Traces of powers of H for the XXZ model on a triangle

Each site has a spin ½ with Pauli matrices X, Y, Z, and a string is a product of these. From symmetries and four moments of the spectrum, bound the lowest eigenvalue E₀ of
  (a) H = −3X₁X₂ − 3Y₁Y₂ − 3X₁X₃ − 3Y₁Y₃ − 3X₂X₃ − 3Y₂Y₃ − 2Z₁Z₂ − 2Z₁Z₃ − 2Z₂Z₃
  (b) H = −2X₁X₂ − 2Y₁Y₂ − 2X₁X₃ − 2Y₁Y₃ − 2X₂X₃ − 2Y₂Y₃ − Z₁Z₂ − Z₁Z₃ − Z₂Z₃

Bounds are rounded outwards (lower ones down, upper ones up).

(a) Let τ be the trace divided by 8, which picks out the constant term. Then τ(H) = 0 and τ(H²) = 9 + 9 + 9 + 9 + 9 + 9 + 4 + 4 + 4 = 66. The commuting pairs give
  2(−3X₁X₂)(−3Y₁Y₂) = −18Z₁Z₂
  2(−3X₁X₂)(−3X₁X₃) = 18X₂X₃
  2(−3X₁X₂)(−3X₂X₃) = 18X₁X₃
  2(−3X₁X₂)(−2Z₁Z₂) = −12Y₁Y₂
  2(−3Y₁Y₂)(−3Y₁Y₃) = 18Y₂Y₃
  2(−3Y₁Y₂)(−3Y₂Y₃) = 18Y₁Y₃
  2(−3Y₁Y₂)(−2Z₁Z₂) = −12X₁X₂
  2(−3X₁X₃)(−3Y₁Y₃) = −18Z₁Z₃
  2(−3X₁X₃)(−3X₂X₃) = 18X₁X₂
  2(−3X₁X₃)(−2Z₁Z₃) = −12Y₁Y₃
  2(−3Y₁Y₃)(−3Y₂Y₃) = 18Y₁Y₂
  2(−3Y₁Y₃)(−2Z₁Z₃) = −12X₁X₃
  2(−3X₂X₃)(−3Y₂Y₃) = −18Z₂Z₃
  2(−3X₂X₃)(−2Z₂Z₃) = −12Y₂Y₃
  2(−3Y₂Y₃)(−2Z₂Z₃) = −12X₂X₃
  2(−2Z₁Z₂)(−2Z₁Z₃) = 8Z₂Z₃
  2(−2Z₁Z₂)(−2Z₂Z₃) = 8Z₁Z₃
  2(−2Z₁Z₃)(−2Z₂Z₃) = 8Z₁Z₂
so H² = 66 − 10Z₁Z₂ + 6X₂X₃ + 6X₁X₃ + 6Y₁Y₂ + 6Y₂Y₃ + 6Y₁Y₃ + 6X₁X₂ − 10Z₁Z₃ − 10Z₂Z₃. Pairing equal strings, τ(H³) = −3·6 − 3·6 − 3·6 − 3·6 − 3·6 − 3·6 − 2·(−10) − 2·(−10) − 2·(−10) = −48 and τ(H⁴) = 66² + 10² + 6² + 6² + 6² + 6² + 6² + 6² + 10² + 10² = 4872.

By Samuelson's inequality, a value taken by a fraction w of a list is within √(variance·(1/w − 1)) of its mean. With w = 1/8, E₀ ≥ −√(66·7) = −√462 ≥ −21.4942. But X₁X₂X₃ and Z₁Z₂Z₃ commute with H and anticommute with each other, so every level is at least double. Then w = 1/4 and E₀ ≥ −3√22 ≥ −14.0713.

The same inequality holds for the spectrum of (H − 1)². For (H − a)², the mean is τ(H²) + a² and the variance is τ(H⁴) − τ(H²)² − 4aτ(H³) + 4a²τ(H²). Here the mean is 66 + 1 = 67 and the variance is 4872 − 4356 + 192 + 264 = 972. So (E₀ − 1)² ≤ 67 + √(972·3) = 121, and E₀ ≥ −10.

The best mixed state proportional to (H − b)² has as its energy the lower root of τ(H²)x² − τ(H³)x − τ(H²)². From 66x² + 48x − 4356 = 0, E₀ ≤ −8.4958. To do better, take the state (unnormalized, with Z = 1 on ↑):
  |↑↓↓⟩ + |↓↑↓⟩ + |↓↓↑⟩ on sites 1, 2 and 3, with ⟨X₁X₂⟩ = ⟨X₁X₃⟩ = ⟨Y₁Y₂⟩ = ⟨Y₁Y₃⟩ = ⟨X₂X₃⟩ = ⟨Y₂Y₃⟩ = 2/3, ⟨Z₁Z₂⟩ = ⟨Z₁Z₃⟩ = ⟨Z₂Z₃⟩ = −1/3
This gives ⟨H⟩ = −3·(2/3) − 3·(2/3) − 3·(2/3) − 3·(2/3) − 3·(2/3) − 3·(2/3) − 2·(−1/3) − 2·(−1/3) − 2·(−1/3) = −10. The bounds meet, so E₀ = −10.

(b) Here τ(H²) = 4 + 4 + 4 + 4 + 4 + 4 + 1 + 1 + 1 = 27. The commuting pairs give
  2(−2X₁X₂)(−2Y₁Y₂) = −8Z₁Z₂
  2(−2X₁X₂)(−2X₁X₃) = 8X₂X₃
  2(−2X₁X₂)(−2X₂X₃) = 8X₁X₃
  2(−2X₁X₂)(−Z₁Z₂) = −4Y₁Y₂
  2(−2Y₁Y₂)(−2Y₁Y₃) = 8Y₂Y₃
  2(−2Y₁Y₂)(−2Y₂Y₃) = 8Y₁Y₃
  2(−2Y₁Y₂)(−Z₁Z₂) = −4X₁X₂
  2(−2X₁X₃)(−2Y₁Y₃) = −8Z₁Z₃
  2(−2X₁X₃)(−2X₂X₃) = 8X₁X₂
  2(−2X₁X₃)(−Z₁Z₃) = −4Y₁Y₃
  2(−2Y₁Y₃)(−2Y₂Y₃) = 8Y₁Y₂
  2(−2Y₁Y₃)(−Z₁Z₃) = −4X₁X₃
  2(−2X₂X₃)(−2Y₂Y₃) = −8Z₂Z₃
  2(−2X₂X₃)(−Z₂Z₃) = −4Y₂Y₃
  2(−2Y₂Y₃)(−Z₂Z₃) = −4X₂X₃
  2(−Z₁Z₂)(−Z₁Z₃) = 2Z₂Z₃
  2(−Z₁Z₂)(−Z₂Z₃) = 2Z₁Z₃
  2(−Z₁Z₃)(−Z₂Z₃) = 2Z₁Z₂
so H² = 27 − 6Z₁Z₂ + 4X₂X₃ + 4X₁X₃ + 4Y₁Y₂ + 4Y₂Y₃ + 4Y₁Y₃ + 4X₁X₂ − 6Z₁Z₃ − 6Z₂Z₃. Pairing equal strings, τ(H³) = −2·4 − 2·4 − 2·4 − 2·4 − 2·4 − 2·4 + 6 + 6 + 6 = −30 and τ(H⁴) = 27² + 6² + 4² + 4² + 4² + 4² + 4² + 4² + 6² + 6² = 933.

With w = 1/8, E₀ ≥ −√(27·7) = −3√21 ≥ −13.7478. Again every level is at least double. Then w = 1/4 and E₀ ≥ −9.

The same inequality holds for the spectrum of (H − 1)². Here the mean is 27 + 1 = 28 and the variance is 933 − 729 + 120 + 108 = 432. So (E₀ − 1)² ≤ 28 + √(432·3) = 64, and E₀ ≥ −7.

From 27x² + 30x − 729 = 0, E₀ ≤ −5.7813. To do better, take the state:
  |↑↓↓⟩ + |↓↑↓⟩ + |↓↓↑⟩ on sites 1, 2 and 3, with ⟨X₁X₂⟩ = ⟨X₁X₃⟩ = ⟨Y₁Y₂⟩ = ⟨Y₁Y₃⟩ = ⟨X₂X₃⟩ = ⟨Y₂Y₃⟩ = 2/3, ⟨Z₁Z₂⟩ = ⟨Z₁Z₃⟩ = ⟨Z₂Z₃⟩ = −1/3
This gives ⟨H⟩ = −2·(2/3) − 2·(2/3) − 2·(2/3) − 2·(2/3) − 2·(2/3) − 2·(2/3) + 1/3 + 1/3 + 1/3 = −7. The bounds meet, so E₀ = −7.